Moment hierarchy for the transverse-field Ising antiferromagnet on the J₁–J₂ face-centred cubic lattice, J = (1, 0.6), h = 2

Spins 1/2 with Pauli matrices X, Y, Z sit on the infinite J₁–J₂ face-centred cubic lattice. Its 3D cell has one site (A), and A(1,0,0) is A shifted by (1,0,0) cells. Each cell's nine bonds form two symmetry classes:
class 1, J₁ = 1: A–A(1,0,0), A–A(0,1,0), A–A(0,0,1), A–A(1,−1,0), A–A(1,0,1), A–A(0,1,1) (first neighbours, making a connected net)
class 2, J₂ = 0.6: A–A(1,1,1), A–A(1,−1,1), A–A(1,−1,−1) (second neighbours, making separate nets)
H = Σ J ZᵢZⱼ − h Σ Xᵢ counts each bond once, with h = 2. Bound the ground-state energy per site, e.

Bounds and proved ranges are rounded outwards (lower ends down, upper ends up). Gaps and percentages come from the printed numbers.

Let z₁, z₂ be the means of ⟨ZZ⟩ over each class and x that of ⟨X⟩ over the sites. Then e = 6z₁ + 1.8 z₂ − 2x. Squares give a first bound. Products are symmetrized, so that anticommuting strings cancel, and a string outside H is bounded by ±1.
Call A site 0 and A(1,0,0), A(−1,0,0), A(0,1,0), A(0,−1,0), A(0,0,1), A(0,0,−1), A(1,−1,0), A(−1,1,0), A(1,0,1), A(−1,0,−1), A(0,1,1), A(0,−1,−1), A(1,1,1), A(1,−1,1), A(1,−1,−1), A(−1,1,1), A(−1,1,−1), A(−1,−1,−1) sites 1 to 18, with T₁ = Z₀Z₁+Z₀Z₂+Z₀Z₃+Z₀Z₄+Z₀Z₅+Z₀Z₆+Z₀Z₇+Z₀Z₈+Z₀Z₉+Z₀Z₁₀+Z₀Z₁₁+Z₀Z₁₂, T₂ = Z₀Z₁₃+Z₀Z₁₄+Z₀Z₁₅+Z₀Z₁₆+Z₀Z₁₇+Z₀Z₁₈ and T₃ = X₀. For V = −1.9 − 0.2 T₁ − 0.1 T₂ + T₃,
  0 ≤ V² = 3.61 + 0.76 T₁ + 0.38 T₂ − 3.8 T₃ + 0.04 T₁² + 0.04 T₁T₂ − 0.4 T₁T₃ + 0.01 T₂² − 0.2 T₂T₃ + T₃².
On average T₁ = 12z₁, T₂ = 6z₂, T₃ = x, T₁² ≤ 72 + 48z₁ + 24z₂, T₁T₂ ≤ 48 + 24z₁, T₁T₃ = 0, T₂² ≤ 36, T₂T₃ = 0 and T₃² = 1, so 12z₁ + 3.24 z₂ − 3.8 x ≥ −9.77.
Multiplying by 0.5 gives e ≥ −4.885 + R, with the remainder R = 0.18 z₂ − 0.1 x. Since z₂ ≥ −1 and x ≤ 1, R ≥ −0.28. So e ≥ −5.1650.

Any state bounds e from above. These repeat a unit along the given cell vectors, perhaps with commuting or disjoint gates on top, so that interval arithmetic can evaluate them on the infinite lattice.
optimized unit | repeated by | e ≤
two unentangled spins | (1,0,0) (0,1,2) (0,1,0) | −2.3555
two spins with 18 commuting gates exp(−iθSᶻSᶻ), one a bond, in local axes | (1,0,0) (0,1,2) (0,1,0) | −2.4097
one 16-site cluster | (3,−1,0) (1,−2,1) (0,2,2) | −2.3792
one 16-site cluster joined by four 4-site gates | (3,−1,0) (1,−2,1) (0,2,2) | −2.3934

The matrix ⟨P†Q⟩ over any list of operators is positive semidefinite in every state. A ground state averaged over symmetries keeps its energy, so entries can be equated under translations and 48 point operations, and many vanish or coincide by spin symmetries and time reversal. Optimizing over the remaining entries, or moments, is a semidefinite program, whose dual certificate is verified in interval arithmetic. The list is centred on A, with 1 included, and reach is the sum of an operator's sites' distances from the centre, in bonds. For example, with A, A(1,0,0), A(1,1,1), A(−1,0,0) as sites 0 to 3, the matrix's real part includes
P \ Q | Z₀ | Z₁ | Z₂ | Z₃ | iY₀
Z₀ | 1 | z₁ | z₂ | z₁ | x
Z₁ | z₁ | 1 | z₁ | ⟨Z₁Z₃⟩ | 0
Z₂ | z₂ | z₁ | 1 | ⟨Z₂Z₃⟩ | 0
Z₃ | z₁ | ⟨Z₁Z₃⟩ | ⟨Z₂Z₃⟩ | 1 | 0
iY₀ | x | 0 | 0 | 0 | 1

rung | operators added (how many) | moments | e ≥ | relative gap to −2.4097 | uncertified z₁, z₂, x | seconds
1 | X, Y, Z to reach 1 (57); H's own bond strings to reach 1 (18) | 30 | −2.6177 | 8.6% | −0.09, −0.31, 0.76 | <0.1
2 | X, Y, Z to reach 2 (255); H's own bond strings to reach 2 (78) | 163 | −2.5354 | 5.2% | −0.07, −0.36, 0.73 | 0.7
3 | other Pauli strings on bonds to reach 1 (144) | 398 | −2.4998 | 3.7% | −0.08, −0.28, 0.77 | 2
4 | H's own bond strings to reach 3 (264) | 720 | −2.4998 | 3.7% | −0.08, −0.28, 0.77 | 6

Starting from rung 3's −2.4998, each group of operators is either dropped or extended by one shell:
operators | e ≥ if dropped | next reach (how many) | moments | e ≥ if extended
X, Y, Z | −2.6259 | not run | – | –
H's own bond strings | −2.4998 | 3 (264) | 720 | −2.4998
other Pauli strings on bonds | −2.5354 | not run | – | –
Dropping X, Y, Z costs most, 0.1261 or 140% of that rung's gap.

Rung 3 raises the −5.1650 worked out above to −2.4998, with a separate certificate that isn't printed. So −2.4998 ≤ e ≤ −2.4097, which is 0.0542 to 0.1443 below the unentangled state's −2.3555. Minimizing and maximizing a mean under rung 3 and e ≤ −2.4097 bounds it too.
symmetry-averaged mean | rung 4, uncertified | best trial state | proved range
z₁ | −0.076 | −0.020 | −0.162 to −0.005
z₂ | −0.283 | −0.527 | −0.739 to 0.043
x | 0.767 | 0.670 | 0.488 to 0.939
ZZ on A–A(1,1,0) (2 steps) | 0.049 | not run | −0.015 to 0.140
ZZ on A–A(2,0,0) (2 steps) | 0.223 | not run | −0.126 to 0.731
ZZ on A–A(1,1,−1) (3 steps) | −0.260 | not run | −0.752 to 0.228
ZZ on A–A(2,1,0) (3 steps) | −0.034 | not run | not run

At other values of h, rung 3 and a state with commuting gates, its repeating unit and angles chosen afresh for each row, give these bounds, beside the rung's uncertified means:
h | e ≥ | e ≤ | relative gap | z₁ | z₂ | x | ZZ on A–A(1,1,0)
0.5 | −1.8359 | −1.8349 | 0.054% | −0.001 | −0.98 | 0.15 | 0.001
1 | −1.9526 | −1.9421 | 0.54% | −0.01 | −0.88 | 0.33 | 0.01
1.5 | −2.1694 | −2.1290 | 1.9% | −0.03 | −0.64 | 0.55 | 0.02
2.5 | −2.9139 | −2.8202 | 3.3% | −0.09 | −0.13 | 0.87 | 0.05
3 | −3.3590 | −3.2923 | 2.0% | −0.08 | −0.09 | 0.91 | 0.04
4 | −4.2880 | −4.2495 | 0.91% | −0.07 | −0.06 | 0.94 | 0.03